Ground-state bootstrap of three planar rotors with antiferromagnetic coupling

The angles φⱼ have period 2π, and nⱼ = −i ∂/∂φⱼ has no cut-off. H = n₁² + n₂² + 0.5n₃² + V, with
  V = 4 cos(φ₁ − φ₃) + 4 cos(φ₁ − φ₂) + 4 cos(φ₂ − φ₃) − 2 cos 3φ₁ − 2 cos 3φ₂ − 2 cos 3φ₃.
Bound the ground energy E₀ on both sides.

Bounds are rounded outwards (lower ones down, upper ones up). Gaps and growth factors come from the printed numbers.

The ground state is invariant under (φ₁, φ₂, φ₃) → (−φ₁, −φ₂, −φ₃) and (φ₁, φ₂) → (φ₂, φ₁). For an angle θ, write i[H, θ] = 2κm with [θ, m] = i, and V′ = i[m, V]. The stationarity of m sin tθ is the recursion 2κt⟨m cos tθ m⟩ = ⟨V′ sin tθ⟩ − ½κt³⟨cos tθ⟩. For instance, at t = 1:
  θ = 3φ₁: κ = 9, m = (1/3)n₁, V′ = (−4 sin(φ₁ − φ₃) − 4 sin(φ₁ − φ₂) + 6 sin 3φ₁)/3
    ⟨m cos θ m⟩ = (6 − 27⟨cos 3φ₁⟩ − 4⟨cos(2φ₁ + φ₂)⟩ − 4⟨cos(2φ₁ + φ₃)⟩ + 4⟨cos(4φ₁ − φ₃)⟩ + 4⟨cos(4φ₁ − φ₂)⟩ − 6⟨cos 6φ₁⟩)/108
  θ = φ₁ − φ₃: κ = 1.5, m = (2n₁ − n₃)/3, V′ = (−12 sin(φ₁ − φ₃) − 8 sin(φ₁ − φ₂) − 4 sin(φ₂ − φ₃) + 12 sin 3φ₁ − 6 sin 3φ₃)/3
    ⟨m cos θ m⟩ = (−24 − 9⟨cos(φ₁ − φ₃)⟩ − 8⟨cos(φ₁ − φ₂)⟩ − 16⟨cos(φ₂ − φ₃)⟩ + 24⟨cos(2φ₁ + φ₃)⟩ + 12⟨cos(φ₁ + 2φ₃)⟩ + 24⟨cos(2φ₁ − 2φ₃)⟩ + 16⟨cos(2φ₁ − φ₂ − φ₃)⟩ + 8⟨cos(φ₁ + φ₂ − 2φ₃)⟩ − 24⟨cos(4φ₁ − φ₃)⟩ − 12⟨cos(φ₁ − 4φ₃)⟩)/36

For a real periodic F, H is the local energy ε = (H exp F)/exp F plus a positive form in the operators ∂ⱼ − ∂ⱼF. Take
  F = −0.52 cos(φ₁ − φ₃) − 0.48 cos(φ₁ − φ₂) − 0.52 cos(φ₂ − φ₃) + 0.2 cos 3φ₁ + 0.2 cos 3φ₂ + 0.37 cos 3φ₃
  ∂₁F = 0.52 sin(φ₁ − φ₃) + 0.48 sin(φ₁ − φ₂) − 0.6 sin 3φ₁
  ∂₂F = −0.48 sin(φ₁ − φ₂) + 0.52 sin(φ₂ − φ₃) − 0.6 sin 3φ₂
  ∂₃F = −0.52 sin(φ₁ − φ₃) − 0.52 sin(φ₂ − φ₃) − 1.11 sin 3φ₃
  ε = −1.304025 + 2.9704 cos(φ₁ − φ₃) + 2.9048 cos(φ₁ − φ₂) + 2.9704 cos(φ₂ − φ₃) − 0.2 cos 3φ₁ + 0.288 cos(2φ₁ + φ₂) + 0.312 cos(2φ₁ + φ₃) + 0.288 cos(φ₁ + 2φ₂) + 0.2886 cos(φ₁ + 2φ₃) − 0.2 cos 3φ₂ + 0.312 cos(2φ₂ + φ₃) + 0.2886 cos(φ₂ + 2φ₃) − 0.335 cos 3φ₃ + 0.2028 cos(2φ₁ − 2φ₃) + 0.2496 cos(2φ₁ − φ₂ − φ₃) + 0.2304 cos(2φ₁ − 2φ₂) + 0.1352 cos(φ₁ + φ₂ − 2φ₃) + 0.2496 cos(φ₁ − 2φ₂ + φ₃) + 0.2028 cos(2φ₂ − 2φ₃) − 0.312 cos(4φ₁ − φ₃) − 0.288 cos(4φ₁ − φ₂) − 0.2886 cos(φ₁ − 4φ₃) − 0.288 cos(φ₁ − 4φ₂) − 0.312 cos(4φ₂ − φ₃) − 0.2886 cos(φ₂ − 4φ₃) + 0.18 cos 6φ₁ + 0.18 cos 6φ₂ + 0.308025 cos 6φ₃
A sum of squares proves ε ≥ −6.3, so E₀ ≥ −6.3.

At level L, an operator O combines products of up to L of V's exponentials, and of up to L − 1 with one nⱼ. Every state has ⟨O†O⟩ ≥ 0, and the ground state is stationary and has ⟨O†[H, O]⟩ ≥ 0 too. The least and greatest ⟨H⟩ that they allow bound E₀, by exactly checked semidefinite duals. The gap is from the lower bound to the best trial energy, relative to the energy gained from V, −E₀ ≈ 4.66.

L | operators | lower, from ⟨O†O⟩ alone | lower | upper | gap | seconds
1 | 16 | −6.44 | −5.70 | none | 0.22 | 0.2
2 | 118 | −4.762 | −4.712 | 0.28 | 0.011 | 26

Trial states give E₀ ≤ −4.43 (a product state) and E₀ ≤ −4.662 (all |nⱼ| ≤ 13). With constraints left out at level 2:

restriction | lower | distance from the best trial energy grows by
⟨O†[H, O]⟩ ≥ 0 only at level 1, stationarity kept | −4.746 | ×1.7
no new operator uses 3φ₁ or 3φ₂ | −4.92 | ×5.2
no new operator uses φ₁ − φ₃ or φ₂ − φ₃ | −4.98 | ×6.4

The constraints bound other means too. The last two columns are uncertified.

mean of | certified at level 2, with ⟨H⟩ ≤ the trial energy | an optimum of ⟨O†O⟩ ≥ 0 at level 1 | product state
cos(φ₁ − φ₂) | [−0.42, −0.24] | −0.36 | −0.37
cos(φ₁ − φ₃) | [−0.470, −0.389] | −0.47 | −0.42
cos 3φ₁ | [0.289, 0.374] | 0.46 | 0.37
n₁² | [0.72, 0.99] | 0.61 | 1.04

The harmonic approximation min V + ½Σω, with min V ≈ −12 and ω ≈ 4.60, 6.39, 6.93, gives −3.04, which is provably too high.